A sum of squares for a compass model on an infinite chain of period four

Each site has a spin ½ with Pauli matrices X, Y, Z, and a string is a product of these. H is the sum of h over all shifts of the site numbers by multiples of 4. Enclose the ground-state energy per cell, e₀, for
  (a) h = −Z₁Z₂ − X₂X₃ − 2Z₃Z₄ − 2X₄X₅
  (b) h = −X₁X₂ − Z₂Z₃ − X₃X₄ − 4Z₄Z₅

Bounds are rounded outwards (lower ones down, upper ones up). Unless stated otherwise, percentages come from the rounded numbers as printed.

(a) Giving each term its own lowest eigenvalue, e₀ ≥ −6. The aim is to write the energy as a constant plus squares A†A, whose means cannot be negative. H is unchanged by shifts. Average the ground state over them, and write ≃ between operators that then have equal means. In A†A, two strings with real coefficients leave a cross term only if they commute, and a relative factor i reverses that. Take
  A₁ = 2 − 3Z₃Z₄ + 2iX₂Y₃Z₄ + iX₄Y₅Z₆
    A₁†A₁ = 18 − 12Z₃Z₄ − 12X₂X₃ + 6Z₃Y₄Y₅Z₆
  A₂ = 2X₄ − 2X₅ + iZ₃Y₄ − iY₅Z₆
    A₂†A₂ = 10 − 8X₄X₅ − 4Z₃Z₄ − 4Z₅Z₆ − 2Z₃Y₄Y₅Z₆ ≃ 10 − 8X₄X₅ − 4Z₃Z₄ − 4Z₁Z₂ − 2Z₃Y₄Y₅Z₆
Let W = A₁†A₁ + 3A₂†A₂, and compare it with the energy term by term:
operator | coefficient in W | in 12h
Z₁Z₂ | 3·(−4) = −12 | −12
X₂X₃ | −12 | −12
Z₃Z₄ | −12 + 3·(−4) = −24 | −24
X₄X₅ | 3·(−8) = −24 | −24
Z₃Y₄Y₅Z₆ | 6 + 3·(−2) = 0 | 0
1 | 18 + 3·10 = 48 | 0
So 12h ≃ W − 48. As ⟨W⟩ ≥ 0, e₀ ≥ −4.

For an upper bound, take these blocks side by side (unnormalized, with Z = 1 on ↑), repeated every four sites:
  |↑↓⟩ + 5|↓↑⟩ on sites 2 and 3, with ⟨Z₂⟩ = −12/13, ⟨Z₃⟩ = 12/13, ⟨X₂X₃⟩ = 5/13
  3|↑↓⟩ + |↓↑⟩ on sites 4 and 5, with ⟨Z₄⟩ = 4/5, ⟨Z₅⟩ = −4/5, ⟨X₄X₅⟩ = 3/5
A term's mean is the product of its parts' means in the blocks. This gives ⟨h⟩ = −(−4/5)·(−12/13) − 5/13 − 2·(12/13)·(4/5) − 2·(3/5) = −19/5 = −3.8.

Hence −4 ≤ e₀ ≤ −3.8, a gap of 5.3% of the trial energy's depth below the spectrum's mean (at 0). A ring of 12 sites gives −3.909 (uncertified). Of the unrounded lower bound's slack in that ring, in shares rounded to add up, the squares in turn hold 71%, 29%.

(b) Term by term, e₀ ≥ −7. Average as before. Take
  A₁ = 10 − 10Z₄Z₅ + 2iZ₂Y₃X₄ + 3iZ₄Y₅X₆
    A₁†A₁ = 213 − 200Z₄Z₅ + 40Z₂Y₃Y₄Z₅ − 60X₅X₆ ≃ 213 − 200Z₄Z₅ + 40Z₂Y₃Y₄Z₅ − 60X₁X₂
  A₂ = 6 − 5Z₂Z₃ − 5X₃X₄ − 4iX₃Y₄Z₅
    A₂†A₂ = 102 − 60Z₂Z₃ − 60X₃X₄ − 40Z₂Y₃Y₄Z₅ − 40Z₄Z₅
Let W = A₁†A₁ + A₂†A₂:
operator | in W | in 60h
X₁X₂ | −60 | −60
Z₂Z₃ | −60 | −60
X₃X₄ | −60 | −60
Z₄Z₅ | −200 − 40 = −240 | −240
Z₂Y₃Y₄Z₅ | 40 − 40 = 0 | 0
1 | 213 + 102 = 315 | 0
So 60h ≃ W − 315. Thus e₀ ≥ −21/4 = −5.25.

For an upper bound, start from the uniform mixture with Z₂Z₃ = Z₄Z₅ = 1, repeated every four sites. With c = cos θ and s = sin θ, U = exp(iθG/2) has U†PU = cP + i·sPG if P anticommutes with G. Apply U, with all its repeats, in turn for
  G = Z₂Y₃X₄, c₁ = 40/41, s₁ = −9/41
  G = X₁Y₂Z₃, c₂ = 40/41, s₂ = −9/41
Only products of the fixed strings have nonzero means in the starting state, so ⟨X₁X₂⟩ = −c₁s₂ = 360/1681, ⟨Z₂Z₃⟩ = ⟨Z₄Z₅⟩ = c₁c₂ = 1600/1681, ⟨X₃X₄⟩ = −s₁c₂ = 360/1681. This gives ⟨h⟩ = −360/1681 − 1600/1681 − 360/1681 − 4·(1600/1681) = −8720/1681 ≤ −5.1873.

Hence −5.25 ≤ e₀ ≤ −5.1873, a gap of 1.2% of the trial energy's depth below the spectrum's mean (at 0). A ring of 12 sites gives −5.208. The squares hold 47%, 53%.